Stark shift of 3-methyl-2-butanone at 5 kV/cm

Treat 3-methyl-2-butanone (SMILES CC(=O)C(C)C), with the dihedral O–C–C–H near 150°, as a rigid rotor with principal axes a, b and c, ignoring nuclear spin and any torsion or inversion (whose tunnelling can average away a component of a real dipole). Its calculated dipole (B3LYP/def2-SVPD) is 0.61 D along the a axis, 2.4 D along the b axis and 1.61 D along the c axis. With no angular momentum about the field, a state is a function of the field's direction n = (x, y, z) in the frame (a, b, c). In GHz, with its rounded rotational constants, a coupling of 0.5034 per D·kV/cm and L = −i n×∇ on the unit sphere,

H = 4.72 L_x² + 2.8 L_y² + 2.22 L_z² − 1.54x − 6.04y − 4.05z.

Bound its lowest eigenvalue E, and how well 5 kV/cm orients the dipole. All claims are about this model, not about experiment.

Bounds, including derived ones and any figure marked "at least", are rounded outwards (lower ones down, upper ones up), and the field term's minimum is rounded down. Gaps and percentages come from the printed bounds.

The field term alone gives E ≥ −7.43342. To use the kinetic energy, take Barta's bound E ≥ min Hψ/ψ with ψ = exp(k·n). The linear part of this local energy is (5.02k_x − 1.54)x + (6.94k_y − 6.04)y + (7.52k_z − 4.05)z, and the rest is −4.72(n×k)_x² − 2.8(n×k)_y² − 2.22(n×k)_z². Cancelling the linear part, with k ≈ (0.307, 0.87, 0.539), proves E ≥ −5.20. The better choice k = (0.18, 0.564, 0.359) has

Hψ/ψ ≈ −0.6364x − 2.1258y − 1.3503z − 1.067x² + 0.4507xy + 0.3619xz − 0.6802y² + 1.9114yz − 1.5921z².

Add 2.197(x² + y² + z² − 1), which is zero, and complete the squares:

1.13(x + 0.1995y + 0.1601z − 0.2816)² + 1.472(y + 0.6248z − 0.6791)² + 0.001319(z + 0.1988)² − 2.9654.

Done in exact fractions, this gives E ≥ −2.966.

From above, k = (0.24, 0.72, 0.45) has |⟨n⟩| = coth 2|k| − 1/(2|k|) = 0.493739, with |k| = 0.882326, and energy (0.493739/0.882326)(2.51·0.24² + 3.47·0.72² + 3.76·0.45² − 1.54·0.24 − 6.04·0.72 − 4.05·0.45). Hence E ≤ −2.146.

For a convergent ladder, keep the spherical harmonics up to J, and within the rest replace the field term by its minimum, about −7.43342. That lowers H and leaves only shell J + 1 coupled; higher shells lie above 2.22(J + 2)(J + 3) − 7.43342. At J = 0 the coupled levels solve E = −1.54²/[3(−2.413 − E)] − 6.04²/[3(−0.493 − E)] − 4.05²/[3(0.087 − E)], and the bound is the least of all these.

J | lower | Ritz (upper) | gap/|E| | time
0 | −4.6 | 0 | 212% | 5 ms
1 | −2.24 | −2.03 | 9.7% | 5 ms
2 | −2.1689 | −2.1660 | 0.13% | 5 ms
3 | −2.168278 | −2.168262 | 0.00074% | 5 ms
4 | −2.1682761 | −2.1682760 | 4.6×10⁻⁶% | 7 ms

So the exponentials miss E by 37% from below and 1.0% from above, and the ladder passes them at J = 1 and J = 2. Second-order perturbation theory, −(1.54²/5.02 + 6.04²/6.94 + 4.05²/7.52)/3 = −2.637, is too low by at least 0.46. Harmonic libration about the field, with quanta 5.971 and 8.298, gives half their sum less 7.43342, or −0.299, too high by at least 1.8. Taken alone, the dipole along a gives [−0.15404, −0.15403], the dipole along b gives [−1.5202, −1.5201] and the dipole along c gives [−0.68274, −0.68273]; their sum is too low by at least 0.18.

E is concave in the field, and its slope against the relative field is −√(1.54² + 6.04² + 4.05²)⟨cos⟩, for the angle between dipole and field. At 4.95 and 5.05 kV/cm it is at least −2.13133 and −2.20542, against at most −2.16827 midway. So (−2.13133 + 2.16827)/0.01 ≤ √(1.54² + 6.04² + 4.05²)⟨cos⟩ ≤ (−2.16827 + 2.20542)/0.01, and for 3-methyl-2-butanone ⟨cos⟩ lies in [0.4969, 0.4998]. The last Ritz state has ⟨n⟩ = (0.134, 0.408, 0.255), uncertified, for a dipole along (0.207, 0.813, 0.545). The next eigenvalue of this H, 5.02 above E without a field, lies in [4.168471, 4.168473] by the last row's matrices, which is 6.33674 to 6.33675 above it.

Gaps and ratios use the printed bounds unless stated. Intermediate decimals and uncertified values are each rounded from full precision. The comparisons with E use the table's best bounds, which are tighter than the worked exponentials'.